Weighted clusters for the spin-1/2 ring-exchange model on a 1/4-depleted body-centred cubic lattice, J = (1, 1, 1, 1), K = 0.05

Spins 1/2 sit on an infinite body-centred cubic lattice with 1/4 of its sites removed. Its 3D cell has six sites (A, B1, B2, C, D1, D2), and B2(1,0,0) is B2 shifted by (1,0,0) cells. Each cell's 16 bonds form four symmetry classes:
class 1, J₁ = 1: B1–B2, B1–B2(1,0,0), B1–B2(0,−1,0), B1–B2(1,−1,0) (making sheets)
class 2, J₂ = 1: A–C, A–C(−1,0,0), A–C(0,1,0), A–C(−1,1,0) (making sheets)
class 3, J₃ = 1: B1–D2, B1–D2(1,0,0), B2–D1, B2–D1(1,0,0) (making chains)
class 4, J₄ = 1: A–D1(0,0,1), A–D1(1,0,1), A–D2, A–D2(1,0,0) (making one-dimensional strands)
H = Σ J Sᵢ·Sⱼ + K Σ R counts each bond once, with K = 0.05 and ħ = 1. Each cell has a term R on the rings B1–B2–B1(0,1,0)–B2(1,0,0) and B1–B2(1,−1,0)–B1(1,0,0)–B2(1,0,0). It is the cyclic permutation of the four spins plus its inverse. Bound the ground-state energy per site, e.

Bounds are rounded outwards (lower ones down, upper ones up). Unless stated otherwise, gaps and percentages come from the printed numbers.

Let c₁, c₂, c₃, c₄ be the means of ⟨S·S⟩ over each class and r that of ⟨R⟩ over the rings. Then e = (2/3)c₁ + (2/3)c₂ + (2/3)c₃ + (2/3)c₄ + (1/60)r. One bond has S·S = −3/4, 1/4 at total spin 0, 1, with levels −0.75, 0.25. R lies between −2 and 2. Term by term, e ≥ −(8/3) × 0.75 − (1/3) × 0.1 > −2.0334.

Any state bounds e from above. These repeat a unit along the given cell vectors, perhaps with commuting or disjoint gates on top, so that interval arithmetic can evaluate them on the infinite lattice.
optimized unit | repeated by | e ≤
twelve unentangled spins | (1,0,0) (1,−1,−2) (0,1,0) | −0.6666
one 12-site cluster | (1,0,0) (1,−1,−2) (0,1,0) | −0.7148
one 12-site cluster joined by three 4-site gates | (1,0,0) (1,−1,−2) (0,1,0) | −0.7580

For Anderson's cluster bound, spread one cell's total couplings, 4 for c₁, 4 for c₂, 4 for c₃, 4 for c₄ and 0.1 for r, over the matching terms in a cluster, to make an operator W. Averaged over its symmetry copies, ⟨W⟩ = 6e in the ground state, so e ≥ λ/6 for its lowest eigenvalue λ. The weights can be tuned, and other terms added with weights that cancel over equivalent places, since neither changes that average. These are five of 32 clusters tried with tuned weights, each the best trade-off of bound and simplicity in its size range, except IV, picked as a weaker contrast:
I, D1 with its four neighbours and five further sites: D1, A(−1,0,−1), A(0,0,−1), B2(−1,0,0), B2, D1(−1,0,0), B1(−1,0,0), B1(−1,1,0), C(−1,0,−1), C(−1,1,−1)
II, a class-3 bond with its eight neighbours and two further sites: B1, D2, D2(1,0,0), A, B1(−1,0,0), A(−1,0,0), B2, B2(0,−1,0), B2(1,0,0), B2(1,−1,0), C(−1,0,0), C(−1,1,0)
III, a class-3 bond with its eight neighbours and three further sites: B1, D2, D2(1,0,0), A, B1(−1,0,0), A(−1,0,0), B2, B2(0,−1,0), D1(0,0,1), B2(1,0,0), B2(1,−1,0), C(−1,0,0), C(−1,1,0)
IV, D1 with its four neighbours and eight further sites: D1, A(0,0,−1), A(−1,0,−1), B2, B2(−1,0,0), B1(−1,0,0), B1(−1,1,0), C(−1,0,−1), C(−1,1,−1), C(0,0,−1), C(0,1,−1), C(−2,0,−1), C(−2,1,−1)
V, a square with twelve of its 14 neighbours: A, D2, B1, D2(1,0,0), A(1,0,0), A(−1,0,0), B1(1,0,0), B1(−1,0,0), B2, B2(1,0,0), B2(0,−1,0), B2(1,−1,0), C, C(−1,0,0), C(0,1,0), C(−1,1,0)

The table has certified lower bounds on e, with the number of free weights in brackets. The gap is from a row's best bound to the best trial state's energy, relative to 0.7622, that state's depth below the infinite-temperature energy 1/240.
cluster | sites | bonds by class | equal weights | tuned weights | added pair terms | added four-site terms | gap | seconds
I | 10 | 4+4+3+3 | −0.9936 | −0.9740 (6) | −0.9674 (10) | −0.9669 (101) | 27% | 1
II | 12 | 6+4+3+3 | −0.9597 | −0.9336 (7) | −0.9246 (16) | not run | 22% | 0.7
III | 13 | 6+4+3+5 | −0.9436 | −0.9151 (9) | −0.9058 (20) | not run | 19% | 2
IV | 13 | 4+8+2+2 | −0.9526 | −0.9525 (1) | −0.9522 (3) | not run | 25% | 0.7
V | 16 | 8+8+4+4 | −0.9309 | −0.8810 (4) | −0.8735 (9) | not run | 15% | 26
On V, tuned weights close 29% of the gap from −0.9309 and added pair terms 4.3%. The 12 sites of II beat the 13 of IV by 0.0276.

Number the sites of V from 1 to 16. Each row's terms share its weight evenly.
for | terms | equal weight | mean in a ground state of that W | tuned weight
c₁ | 3–9, 3–10, 3–11, 3–12 | 2 | −0.298 | 3.7
c₁ | 7–10, 7–12, 8–9, 8–11 | 2 | −0.398 | 0.3
c₂ | 1–13, 1–14, 1–15, 1–16 | 2 | −0.310 | 3.9
c₂ | 5–13, 5–15, 6–14, 6–16 | 2 | −0.415 | 0.1
c₃ | 2–3, 3–4 | 2 | −0.330 | 3.1
c₃ | 2–8, 4–7 | 2 | −0.375 | 0.9
c₄ | 1–2, 1–4 | 2 | −0.315 | 3.2
c₄ | 2–6, 4–5 | 2 | −0.355 | 0.8
r | 3–12–7–10, 8–11–3–9 | 0.1 | 0.067 | 0.1
Equal weights let c₂ be −0.415 on 5–13 but −0.310 on the equivalent 1–13. Tuning gives these two terms the weights 0.025 and 0.98, and both means become −0.317 in a mixture of the tuned W's lowest states. For total Sᶻ = 0, 1, 2, 3, 4, W's lowest levels are −5.2863, −5.2863, −5.2863, −5.1476, −4.9464, and no other sector goes below the least of them. With these rounded weights, interval Cholesky factorization proves W ≥ −5.2864, so e ≥ −0.8811. The table's −0.8810 comes from a separate certificate, with the weights tuned to seven decimals.

That optimum still tells apart operators that the lattice makes equivalent. Added terms equalize the sets (a), (b) and (c) in turn, each the best of up to four tried, using three of the five further free weights.
set | added terms | mean just before its turn | weight
(a) | S·S on 1–3 | 0.200 | −0.68
(a) | S·S on 5–7, 6–8 | 0.247 | 0.68
(b) | S·S on 3–7, 3–8 | 0.230 | −0.81
(b) | S·S on 9–10, 11–12 | 0.248 | 0.81
(c) | S·S on 3–13, 3–14, 3–15, 3–16 | −0.209 | 0.24
(c) | S·S on 7–13, 7–15, 8–14, 8–16 | −0.248 | −0.24
The nine earlier weights are now 3.88, 0.12, 3.97, 0.03, 3.12, 0.88, 3.08, 0.92, 0.1. With this rounding, W ≥ −5.2439, so e ≥ −0.8740, a gain of 0.0071. With unrounded weights, the three steps bring 64%, 25% and 11% of the gain. The table's −0.8735 comes from a separate certificate, with all nine free weights tuned to seven decimals.

The best lower bound is the table's entry for V with added pair terms, whose certificate isn't printed. So −0.8735 ≤ e ≤ −0.7580, which is 0.0914 to 0.2069 below the unentangled state's −0.6666.
uncertified mean | optimum of cluster V | best trial state | difference × coefficient in e
c₁ | −0.3089 | −0.2533 | 0.0371
c₂ | −0.3154 | −0.2725 | 0.0286
c₃ | −0.3442 | −0.3276 | 0.0111
c₄ | −0.3400 | −0.2837 | 0.0375
r | −0.0690 | 0.0019 | 0.0012
The last column adds up to 0.1155, which is cluster V's gap.

Retuning cluster III, without added terms, at other values of K gives these bounds, beside some of its uncertified means:
K | e ≥ | r
−0.55 | −1.1022 | 1.72
−0.35 | −0.9970 | 1.37
−0.15 | −0.9310 | 0.64
0.25 | −0.9572 | −1.03
0.45 | −1.0579 | −1.74
0.85 | −1.3021 | −1.88
Used as a trial state at another K, the original ground state has energy e + ((1/3)r)(K − 0.05), which can't be below that row's bound. Since e ≤ −0.7580, K = −0.55 gives r ≤ (−1.1022 + 0.7580)/(−0.2) ≤ 1.721.